A lower bound from overlapping impurity models for a C₈H₈ hydrocarbon with one square in the Hubbard model

The molecule is C₈H₈, with the SMILES C=CC1=CC(C=C)=C1. Its eight carbons, numbered in that order, have one π orbital each, and the eight bonds are 1–2–…–7, 3–8 and 5–8. The Hamiltonian is H = −Σ tᵢⱼhᵢⱼ + U Σ nᵢ↑nᵢ↓, where hᵢⱼ = Σσ (c†ᵢσ cⱼσ + h.c.) hops along a bond. The hopping tᵢⱼ is 1.1 on 1–2 and 6–7, 0.9 on 2–3 and 5–6, and 1 on the other bonds, with U = 1.5.

We bound E₀, the lowest energy of this finite lattice model with eight π electrons, by writing H as small impurity models plus free electrons.

Bounds are rounded outwards (lower ones down, upper ones up, after a tiny safety margin that can shift even round values). Gaps and their percentages come from the printed numbers.

The Hückel levels are ±2.250, ±1.421, ±0.978 and 0 (twice), so eight free electrons leave an open shell, with two in the two orbitals at 0. The best determinant found, which breaks spin symmetry with |n↑ − n↓| up to 0.61, gives −6.671 and a Lanczos vector of spin 0 over 4900 determinants gives E₀ ≤ −6.963. The difference, 0.292, serves as the correlation energy.

Let P be the spin-summed density matrix of free electrons at a temperature τ. For τ = 0.3, the best of seven tried for single atoms, the chemical potential is 0.00 and the occupations, each rounded from its full value, are over 1.99, 1.98, 1.93, 1.00 (×2), 0.07, 0.02 and under 0.01. In P, atom i is tied to just one other orbital, its bath fᵢ ∝ Σ Pᵢⱼcⱼ over j ≠ i. Since 1.5n↑n↓ = 0.75(n − 1)² + 0.75(n − 1), we take from H, for each atom, the two-orbital piece 0.75(nᵢ − 1)² − vΣσ(c†ᵢσfᵢσ + h.c.), with fᵢ normalized. What remains has no interaction, and the lowest energies of all the parts add up to a lower bound, although the fᵢ overlap. A piece's lowest energy is 0.375 − √(0.140625 + 4v²). Below, fᵢ is row i of 100P, rounded and without its smallest entries, for the first of the equivalent atoms; v is tuned; and the slack is the piece's mean in the symmetry-averaged trial state less its bound.

atoms | fᵢ ∝ | v | energy ≥ | slack
1, 7 | 83c₂ − 12c₄ − 12c₈ + 7c₆ | 0.3 | −0.3326 | 0.063
2, 6 | 83c₁ + 46c₃ − 16c₅ + 7c₇ | 0.77 | −1.2101 | 0.023
3, 5 | 48c₄ + 48c₈ + 46c₂ − 16c₆ | 0.29 | −0.3157 | 0.111
4, 8 | 48c₃ + 48c₅ − 12c₁ − 12c₇ | 0.18 | −0.1449 | 0.099

The 8 pieces add up to at least −4.0066. H's one-body matrix less theirs has eigenvalues e = ±1.533, ±0.295, ±0.006 and 0 (twice), and the remainder is Σ e(n − 1) over those orbitals. With 8 electrons Σ e(n − 1) is at least −3.669, so E₀ ≥ −3.669 − 4.0066 = −7.6756. The 8 pieces' slacks add up to 0.592, which is 83% of the 0.7126 between this and the upper bound.

With P unrounded, τ sets how far the baths reach. A piece can also be a bond with its baths (orthogonalized to it and each other), any one-body terms and tuned shares of U. Each bound is found and verified in about 0.1 s for atoms and 0.4 s for bonds, and gaps are shares of the correlation energy.

τ | neighbours' share of Σ Pᵢⱼ², i ≠ j | E₀ ≥ from 8 atoms | gap | E₀ ≥ from 8 bonds | gap
0.1 | 95% | −7.676 | 244% | −7.301 | 116%
0.2 | 95% | −7.675 | 244% | −7.299 | 115%
0.3 | 96% | −7.674 | 243% | −7.288 | 111%
0.5 | 98% | −7.692 | 250% | −7.262 | 102%
0.7 | 99% | −7.735 | 264% | −7.252 | 99%
1 | 99.5% | −7.788 | 283% | −7.248 | 98%
2 | >99.9% | −7.854 | 305% | −7.257 | 101%

At τ = 1, the 10 connected triples with their baths (up to six orbitals, 15 s) give E₀ ≥ −7.041, a gap of 27%. Without baths, the bounds and gaps are −9.299 (800%) for atoms, −8.432 (503%) for bonds, −7.783 (281%) for triples and −7.388 (146%) for connected sets of four. At best, −7.041 ≤ E₀ ≤ −6.963. At other U, the best of those temperatures give:

U | best determinant | E₀ ≤ | τ | E₀ ≥ from atoms | gap | τ | E₀ ≥ from bonds | gap
0.5 | −8.4009 | −8.4367 | 0.1 | −8.7323 | 826% | 2 | −8.5688 | 369%
1 | −7.522 | −7.659 | 0.2 | −8.188 | 386% | 2 | −7.888 | 167%
2 | −5.870 | −6.344 | 0.3 | −7.200 | 181% | 1 | −6.656 | 66%
4 | −3.647 | −4.518 | 1 | −5.646 | 130% | 1 | −4.795 | 32%
8 | −1.959 | −2.708 | 2 | −3.648 | 126% | 2 | −2.908 | 27%